Choosing moments to bound the energy of a nine-site piece of the triangular lattice in the Hubbard model

The sites, with one orbital each, lie on a triangular grid:

   1       2   3
 4   5   6       7
           8   9

The 10 nearest-neighbour bonds are 2–3, 4–5–6, 8–9, 1–4, 1–5, 2–6, 3–7, 6–8 and 7–9. The Hamiltonian is H = −t Σ hᵢⱼ + U Σ nᵢ↑nᵢ↓, where hᵢⱼ = Σσ (c†ᵢσ cⱼσ + h.c.) hops along a bond. Here t = −1 and U = 8, so energies are in units of |t|.

E₀ is the lowest energy of this finite lattice model with five electrons. Which of nine families of constraints raise a lower bound on it most cheaply?

Bounds are rounded outwards (lower ones down, upper ones up), and in the table of candidates, shares between 1.5% and 2% are rounded down. Unless stated otherwise, gaps and percentages come from the printed numbers.

The one-electron levels are −2.154, −1.447, −1 (twice), −0.593, 1 (twice), 1.845 and 2.348, so five free electrons leave an open shell, with one in the two orbitals at −1, at a total of −8.20. With the interaction, the best determinant found gives E₀ ≤ −6.223, and a Lanczos vector of spin 3/2 over 3024 determinants gives E₀ ≤ −6.477. Their difference, 0.254, serves as the correlation energy.

A ground state chosen with total Sᶻ = ½ makes the matrix ⟨A†B⟩ positive semidefinite for A, B in any list of operators, and has ⟨A†(Σnᵢ − 5)⟩ = ⟨A†(Sᶻ − ½)⟩ = 0, so the least ⟨H⟩ under these conditions is a lower bound. The first list has 1, cᵢσ, nᵢ, nᵢ↑nᵢ↓, cᵢ↑cᵢ↓, the spins Sᵢ and their adjoints. Averaging over the four permutations of the sites that preserve H leaves 256 unknown moments, and the bound is −8.201, which up to rounding is no better than dropping the interaction. No state has the optimal moments found. They make site 6 empty, single and double with probabilities p₀ = 0.241, p₁ = 0.759 and p₂ = 0.000, for which Cauchy–Schwarz limits √(⟨h₂₆⟩² + ⟨h₅₆⟩² + ⟨h₆₈⟩²) to √(8p₁)(√p₀ + √p₂) = 1.21, yet they have √(0.776² + 1.406² + 0.776²) = 1.78.

At site 5 the equations of motion are
  [c₅↑, H] = c₁↑ + c₄↑ + c₆↑ + 8n₅↓c₅↑,
  [n₅↓c₅↑, H] = 8n₅↓c₅↑ + (n₅↓c₁↑ − S⁻₅c₁↓ + c†₁↓c₅↑c₅↓) + (n₅↓c₄↑ − S⁻₅c₄↓ + c†₄↓c₅↑c₅↓) + (n₅↓c₆↑ − S⁻₅c₆↓ + c†₆↓c₅↑c₅↓).
They suggest some of these nine candidates, each taken together with adjoints, spin-rotated images and i ↔ j:
- Hubbard operators: nᵢ↓cᵢ↑ on the 9 sites
- bond hops: c†ᵢσ cⱼσ′ on the 10 bonds
- bond pairs: cᵢσ cⱼσ′ on the 10 bonds
- spin-dressed electrons: Sᶻᵢcⱼ↑ + S⁻ᵢcⱼ↓ on the 10 bonds
- charge-dressed electrons: nᵢcⱼ↑ on the 10 bonds
- spin twists: Sᵢ×Sⱼ on the 10 bonds
- assisted hops: Σσ (nᵢ,−σ − ½)c†ᵢσ cⱼσ on the 10 bonds
- distant spin dressings: Sᶻᵢcₖ↑ + S⁻ᵢcₖ↓ on the 10 pairs i, k two bonds apart
- three-site operators: the spin-½ parts of c†cc, one factor per site, on the 11 connected triples

Each round tries every candidate left. The table gives the share of the remaining gap that it closes, and in brackets the moments that it adds. Of those that close at least 2% and a third of the round's largest share, the best per added moment is kept. A row ends when its family is kept, and too large means over 3500 moments. We stop after six rounds. Figures for sets whose bounds aren't printed use unrounded values.

candidate | round 1 | round 2 | round 3 | round 4 | round 5 | round 6
Hubbard operators | 42% (108)
bond hops | 46% (461) | 20% (439) | 4% (384) | 5% (330) | 11% (524)
bond pairs | 5% (193) | 0.1% (171) | 0.2% (150) | 0.2% (150) | 1% (140) | 0.3% (123)
spin-dressed electrons | 0% (309) | 52% (390)
charge-dressed electrons | 1.5% (293) | 31% (371) | 15% (569) | 14% (757) | 11% (706) | 8% (665)
spin twists | 0% (70) | 0% (70) | 0% (62) | 0% (52) | <0.1% (105) | 0.2% (198)
assisted hops | 29% (379) | 38% (339) | 9% (333) | 7% (312)
distant spin dressings | 0% (304) | 12% (379) | 20% (662)
three-site operators | 0% (1667) | 19% (2015) | 26% (2746) | too large | too large | too large

round | added | moments | largest block | seconds for the kept set | E₀ ≥ | gap/correlation energy
1 | Hubbard operators | 364 | 17 | 0.1 | −7.471 | 391%
2 | spin-dressed electrons | 754 | 23 | 0.4 | −6.954 | 188%
3 | distant spin dressings | 1416 | 33 | 2.1 | −6.858 | 150%
4 | assisted hops | 1728 | 39 | 2.8 | −6.833 | 140%
5 | bond hops | 2252 | 61 | 6.7 | −6.794 | 125%
6 | charge-dressed electrons | 2917 | 61 | 11 | −6.769 | 115%

The spin-dressed electrons work together with the Hubbard operators: they raise the bound by under 0.001 in round 1, but by 0.517 in round 2. Once the spin-dressed electrons are in, the gain from assisted hops falls from 0.380 to 0.044. Leaving one family out of the final set multiplies its gap by 1.40 (Hubbard operators), 1.31 (spin-dressed electrons), 1.21 (distant spin dressings), 1.10 (assisted hops), 1.09 (bond hops) and 1.09 (charge-dressed electrons).

Here are some uncertified moments of the optima found, beside the symmetry-averaged trial state's. Spin correlations are left out where the energy needn't fix them yet.

moment | round 1 | round 2 | round 6 | trial state
⟨n₁⟩ | 0.645 | 0.638 | 0.631 | 0.622
⟨n₂⟩ | 0.479 | 0.501 | 0.506 | 0.523
⟨n₃⟩ | 0.571 | 0.524 | 0.525 | 0.538
⟨n₅⟩ | 0.563 | 0.628 | 0.622 | 0.613
⟨n₆⟩ | 0.545 | 0.543 | 0.551 | 0.540
⟨n₁↑n₁↓⟩ | 0.0003 | 0.0002 | 0.0003 | 0.0004
⟨n₂↑n₂↓⟩ | 0.002 | 0.003 | 0.004 | 0.006
⟨n₃↑n₃↓⟩ | 0.002 | 0.004 | 0.005 | 0.005
⟨n₅↑n₅↓⟩ | 0.001 | 0.006 | 0.006 | 0.007
⟨n₆↑n₆↓⟩ | 0.001 | 0.012 | 0.013 | 0.014
⟨h₁₄⟩ | −0.924 | −0.747 | −0.736 | −0.757
⟨h₁₅⟩ | −0.451 | −0.563 | −0.553 | −0.528
⟨h₂₃⟩ | −0.885 | −0.810 | −0.778 | −0.788
⟨h₂₆⟩ | −0.641 | −0.712 | −0.735 | −0.668
⟨h₃₇⟩ | −0.842 | −0.782 | −0.759 | −0.672
⟨S₁·S₄⟩ | – | 0.060 | 0.064 | 0.061
⟨S₁·S₅⟩ | – | 0.052 | 0.058 | 0.054
⟨S₂·S₃⟩ | – | −0.035 | −0.047 | −0.054
⟨S₂·S₆⟩ | – | −0.058 | −0.059 | −0.036

The mean occupations per one-electron orbital, each rounded on its own, are:

level | round 1 | round 2 | round 6 | trial state
−2.154 | 1.699 | 1.744 | 1.679 | 1.608
−1.447 | 1.370 | 1.241 | 1.257 | 0.983
−1.000 | 0.964 | 0.833 | 0.839 | 0.985
−0.593 | 0.001 | 0.259 | 0.273 | 0.292
1.000 | 0.001 | 0.030 | 0.034 | 0.052
1.845 | 0.0003 | 0.016 | 0.023 | 0.021
2.348 | 0.0001 | 0.013 | 0.021 | 0.022

With the multipliers checked in interval arithmetic, the families kept give −6.769 ≤ E₀ ≤ −6.477. For other values of U, here is the bracket with the first list and Hubbard operators, and the share of it that one more family closes. Families that would need 1800 moments or more in the original model are left out.

U | −8 | −2 | 1 | 2 | 4 | 16
E₀ ≤ | −19.772 | −10.162 | −7.664 | −7.288 | −6.838 | −6.327
E₀ ≥ | −21.380 | −10.789 | −7.806 | −7.657 | −7.550 | −7.417
bond hops | 20% | 27% | 5% | 8% | 15% | 23%
bond pairs | 0% | 0% | 0% | 0% | 0.1% | 0.1%
spin-dressed electrons | 23% | 32% | 59% | 52% | 50% | 57%
charge-dressed electrons | 50% | 48% | 28% | 26% | 29% | 34%
spin twists | 0% | 0% | 0% | 0% | 0% | 0%
assisted hops | 10% | 6% | 3% | 12% | 24% | 55%
distant spin dressings | 2% | 5% | 24% | 19% | 15% | 10%